Blume–Emery–Griffiths model on the maple-leaf lattice, with J₁, J₁′, J₁″, K₁, h and D

The infinite maple-leaf lattice consists of the integer points (x, y) with x + 3y not divisible by 7, with metric R² = x² + xy + y². Each site has a spin S = 0 or ±1, and H = Σ J SᵢSⱼ + Σ K Sᵢ²Sⱼ² + Σ D Sᵢ² − Σ h Sᵢ, counting each pair once, with couplings labelled by symmetry class.

class | R² | example | pairs per site
1 | 1 | (1,0) to (2,0) | 1
1′ | 1 | (1,0) to (0,1) | 1
1″ | 1 | (0,1) to (1,1) | 1/2

Bound the ground-state energy per site, E₀, for (J₁, J₁′, J₁″, K₁, h, D) = (3, −2, −1, 2, 2, 2), (6, 1, 6, 6, 3, 2), (8, 6, 6, 2, 9, 1) and (5, 4, −4, 2, 2, 4).

With spatial averages M = ⟨S⟩, Q = ⟨S²⟩, C = ⟨SᵢSⱼ⟩ and X = ⟨Sᵢ²Sⱼ²⟩, the energy per site is E = J₁C₁ + J₁′C₁′ + (1/2)J₁″C₁″ + K₁X₁ − hM + DQ. An inequality that holds in every state of a small cluster can be averaged over all the cluster's symmetry images. That makes it a linear constraint on these moments in any configuration, periodic or not. Below, a, b, c, … are the values on a cluster's sites, in order, and brackets give the classes of their pairs. Each step adds a constraint that the last optimum violates, and minimizes E again. The steps were picked from a wider search, with the final certificate known.

For (3, −2, −1, 2, 2, 2), E = −2M + 2Q + 3C₁ − 2C₁′ − (1/2)C₁″ + 2X₁. Term by term, E ≥ −15/2 at the moments (M, Q, C₁, C₁′, C₁″, X₁) = (1, 0, −1, 1, 1, 0).
On the site a (1,0), the integer N = a has ⟨N⟩ = M and ⟨N²⟩ = Q, so N(N−1) ≥ 0 gives L₁ = −M + Q ≥ 0. It was −1 at the last optimum; now linear programming gives E ≥ −11/2 at (1, 1, −1, 1, 1, 0).
On (1,0), (2,0) [in class 1], (a+b)(a+b−1) ≥ 0 gives L₂ = −M + Q + C₁ ≥ 0. It was −1; now E ≥ −7/2 at (0, 1, −1, 1, 1, 0).
On the sites of L₂, ab + a²b² ≥ 0 in all 3² states, so L₃ = C₁ + X₁ ≥ 0. It was −1; now E ≥ −5/2 at (1, 1, 0, 1, 1, 0).
On the sites of L₂, −a² − b² + a²b² ≥ −1 in all 3² states, so L₄ = 1 − 2Q + X₁ ≥ 0. It was −1, but (1/2, 1/2, 0, 1, 1, 0) still reaches −5/2.
On (1,0), (0,1) [in class 1′], (b−a)(b−a−1) ≥ 0 gives L₅ = Q − C₁′ ≥ 0. It was −1/2; now E ≥ −3/2 at (1/2, 1/2, 0, 1/2, 1, 0).
On (0,1), (1,1) [in class 1″], (a−b)(a−b−1) ≥ 0 gives L₆ = Q − C₁″ ≥ 0. It was −1/2, but (0, 1, −1, 1, 1, 1) still reaches −3/2.
On the equilateral triangle a (1,0), b (0,1), c (1,1) [ac in class 1; ab in 1′; bc in 1″], (a−b+c)(a−b+c−1) ≥ 0 gives L₇ = −M + 3Q + 2C₁ − 2C₁′ − 2C₁″ ≥ 0. It was −3; now E ≥ −1 at (1/2, 1/2, 0, 1/2, 0, 0).
On (1,0), (2,0), (1,1) [all pairs in class 1], −a² − b² − c² + a²b² + a²c² + b²c² ≥ −1 in all 3³ states, so L₈ = 1 − 3Q + 3X₁ ≥ 0. It was −1/2; now E ≥ −11/12 at (1/3, 2/3, −1/3, 2/3, −1/6, 1/3).
On the sites of L₈, (a+b+c)(a+b+c−1) ≥ 0 gives L₉ = −M + Q + 2C₁ ≥ 0. It was −1/3; now E ≥ −2/3 at (2/3, 2/3, 0, 2/3, 0, 1/3).
The certificate is E + 2/3 = (1/2)L₁ + (3/2)L₅ + (1/4)L₇ + (2/3)L₈ + (5/4)L₉, in which no term is negative. From above, a search of periodic cells suggests S = +1 where x − 4y ≡ 1, 4, 5, 16, 17, 20 mod 21; otherwise S = 0 (18-site cell). Per cell SᵢSⱼ sums to 0 over 18, 6 over 18 and 0 over 9 pairs, and the moments are (1/3, 1/3, 0, 1/3, 0, 0), so E₀ = −2/3.
Relative to the ordering energy (a uniformly random configuration’s energy minus this one’s), 20/9 + 2/3 = 26/9, the gap went 237%, 167%, 98%, 63%, 63%, 29%, 29%, 12%, 8.7%, 0, and dropping one constraint reopens it to 35% (L₅), 12% (L₇), 12% (L₈) or 8.7% (L₉). Dropping just L₁ costs nothing. The simpler choice of S = +1 where 2x − y ≡ 3, 4 mod 7; otherwise S = 0 (6-site cell) has moments (1/3, 1/3, 0, 0, 1/3, 0), so the certificate's nonzero term is L₅ = 1/3, and it lies (3/2)·(1/3) = 1/2 above the lower bound.

For (6, 1, 6, 6, 3, 2), E = −3M + 2Q + 6C₁ + C₁′ + 3C₁″ + 6X₁. With L₁ to L₉, E ≥ −13/3 at (1/3, 1/3, 0, −1, −1, 0).
On the sites of L₆, (a+b)(a+b−1) ≥ 0 gives L₁₀ = −M + Q + C₁″ ≥ 0. It was −1; now E ≥ −7/4 at (−1/4, 3/4, −1/2, −1, −1, 1/2).
On the sites of L₇, (a+b+c)(a+b+c−1) ≥ 0 gives L₁₁ = −3M + 3Q + 2C₁ + 2C₁′ + 2C₁″ ≥ 0. It was −2; now E ≥ −5/6 at (−1/3, 2/3, −1/3, −1/6, −1, 1/3).
On the sites of L₇, (a+2b+2c)(a+2b+2c−1) ≥ 0 gives L₁₂ = −5M + 9Q + 4C₁ + 4C₁′ + 8C₁″ ≥ 0. It was −7/3; now E ≥ −5/9 at (1/9, 5/9, −2/9, 0, −4/9, 2/9).
The certificate is E + 5/9 = (13/3)L₃ + (5/9)L₈ + (1/3)L₉ + (4/3)L₁₀ + (1/6)L₁₁ + (1/6)L₁₂. Take S = −1 at (−2,−2), (0,−2), (1,−1), (2,0), (0,1), (−2,2), (−1,3), (3,3), (4,4); S = +1 at (1,−2), (4,−2), (−1,−1), (2,−1), (4,−1), (−1,1), (1,1), (2,1), (0,2), (3,2), (4,2), (−1,4), (1,4), (3,4); otherwise S = 0, with periods (7,0), (0,7) (42-site cell). Per cell SᵢSⱼ sums to −9 over 42, 0 over 42 and −9 over 21 pairs, and the moments are (5/42, 23/42, −3/14, 0, −3/7, 3/14), so −5/9 ≤ E₀ ≤ −23/42. The gap, (1/6)·(1/21) = 1/126, comes from L₁₂ = 1/21. The search did not close it.
Relative to the ordering energy, 4 + 23/42 = 191/42, the gap went 83%, 26%, 6.3%, 0.17%, and dropping one constraint widens it to 43% (L₃), 3.4% (L₈), 1.2% (L₉), 9.9% (L₁₀), 2.6% (L₁₁) or 6.3% (L₁₂). The simpler choice of S = −1 where 2x − y ≡ 2, 12 mod 14; S = +1 for 1, 5, 9, 10; otherwise S = 0 (12-site cell) has moments (1/6, 1/2, −1/6, 0, −1/3, 1/6), so the certificate's nonzero term is L₁₂ = 1/3, and it lies (1/6)·(1/3) = 1/18 above the lower bound.

For (8, 6, 6, 2, 9, 1), E = −9M + Q + 8C₁ + 6C₁′ + 3C₁″ + 2X₁. With L₁ to L₁₂, E ≥ −9 at (1, 1, 0, −1, 1, 1).
On the sites of L₅, (a+b)(a+b−1) ≥ 0 gives L₁₃ = −M + Q + C₁′ ≥ 0. It was −1; now E ≥ −7 at (0, 1, −1/2, −1, 0, 1).
On the sites of L₇, (2a+2b+c)(2a+2b+c−1) ≥ 0 gives L₁₄ = −5M + 9Q + 4C₁ + 8C₁′ + 4C₁″ ≥ 0. It was −1; now E ≥ −34/5 at (1/5, 1, −2/5, −4/5, 0, 1).
On the sites of L₅, −a − b + ab ≥ −1 in all 3² states, so L₁₅ = 1 − 2M + C₁′ ≥ 0. It was −1/5; now E ≥ −59/9 at (1/9, 1, −4/9, −7/9, −1/9, 1).
On the sites of L₈, 2a² + 2b² + 2c² + 3ab + 3ac + 3bc − a²b² − a²c² − b²c² ≥ 0 in all 3³ states, so L₁₆ = 2Q + 3C₁ − X₁ ≥ 0. It was −1/3; now E ≥ −6 at (1/6, 5/6, −1/3, −2/3, 0, 2/3).
The certificate is E + 6 = (11/3)L₄ + (7/6)L₁₁ + (1/6)L₁₄ + (7/3)L₁₅ + (5/3)L₁₆. Take S = 0 where x − 4y ≡ 1, 4, 16 mod 21; S = −1 for 3, 6, 9, 12, 15, 18; otherwise S = +1 (18-site cell). Per cell SᵢSⱼ sums to −6 over 18, −12 over 18 and 0 over 9 pairs, which matches the optimum, so E₀ = −6.
Relative to the ordering energy, 14/9 + 6 = 68/9, the gap went 40%, 13%, 11%, 7.4%, 0, and dropping one constraint reopens it to 16% (L₄), 8.8% (L₁₁), 2.2% (L₁₄), 8.8% (L₁₅) or 7.4% (L₁₆). For general couplings the multipliers are (2J₁ + 2J₁′ + J₁″ − h − 3D)/6 on L₄, (6K₁ + h + 3D − 2J₁′ − 2J₁″)/4 on L₉, (5J₁″ + 2h − 4J₁′ − 4K₁ − 2D)/12 on L₁₁, (2J₁′ − J₁″ + 2K₁ − h + D)/12 on L₁₄, (2J₁′ − J₁″ − 4K₁ + 2h − 2D)/6 on L₁₅ and (2J₁ + 2J₁′ + J₁″ − 6K₁ − h − 3D)/6 on L₁₆. Varying h alone, the proof holds for 9 ≤ h ≤ 11. Above 11 the structure is beaten by S = −1 where x − y ≡ 0 mod 3; otherwise S = +1 (18-site cell), with moments (1/3, 1, −1/3, −1/3, −1/3, 1).

For (5, 4, −4, 2, 2, 4), E = −2M + 4Q + 5C₁ + 4C₁′ − 2C₁″ + 2X₁. With L₁ to L₁₆, E ≥ −3 at (−1/3, 2/3, −1/3, −1, 2/3, 1/3).
On the sites of L₅, (a+b)(a+b+1) ≥ 0 gives L₁₇ = M + Q + C₁′ ≥ 0. It was −2/3; now E ≥ −7/3 at (0, 2/3, −1/3, −2/3, 2/3, 1/3).
On the sites of L₇, 2b² + 2ab − ac − 2bc + a²c² ≥ 0 in all 3³ states, so L₁₈ = 2Q − C₁ + 2C₁′ − 2C₁″ + X₁ ≥ 0. It was −2/3; now E ≥ −5/3 at (0, 2/3, −1/3, −2/3, 1/3, 1/3).
The certificate is E + 5/3 = (5/3)L₄ + 2L₉ + L₁₃ + (2/3)L₁₆ + L₁₇ + L₁₈. Take S = −1 where x − 4y ≡ 1, 3, 4, 6, 12, 16 mod 21; S = +1 for 2, 5, 8, 11, 17, 20; otherwise S = 0 (18-site cell). Per cell SᵢSⱼ sums to −6 over 18, −12 over 18 and 3 over 9 pairs, which matches the optimum, so E₀ = −5/3.
Relative to the ordering energy, 32/9 + 5/3 = 47/9, the gap went 26%, 13%, 0, and dropping one constraint reopens it to 6.4% (L₄), 2.1% (L₁₃), 6.4% (L₁₆) or 13% (L₁₈). Dropping just L₉ or L₁₇ costs nothing. As Q = 2/3 − (2/3)L₄ + L₉ − (1/2)L₁₃ − (2/3)L₁₆ + (1/2)L₁₇, any configuration within ε of E₀ has 2/3 − ε ≤ Q ≤ 2/3 + (1/2)ε.

The searches whose results were kept took 0.3 s.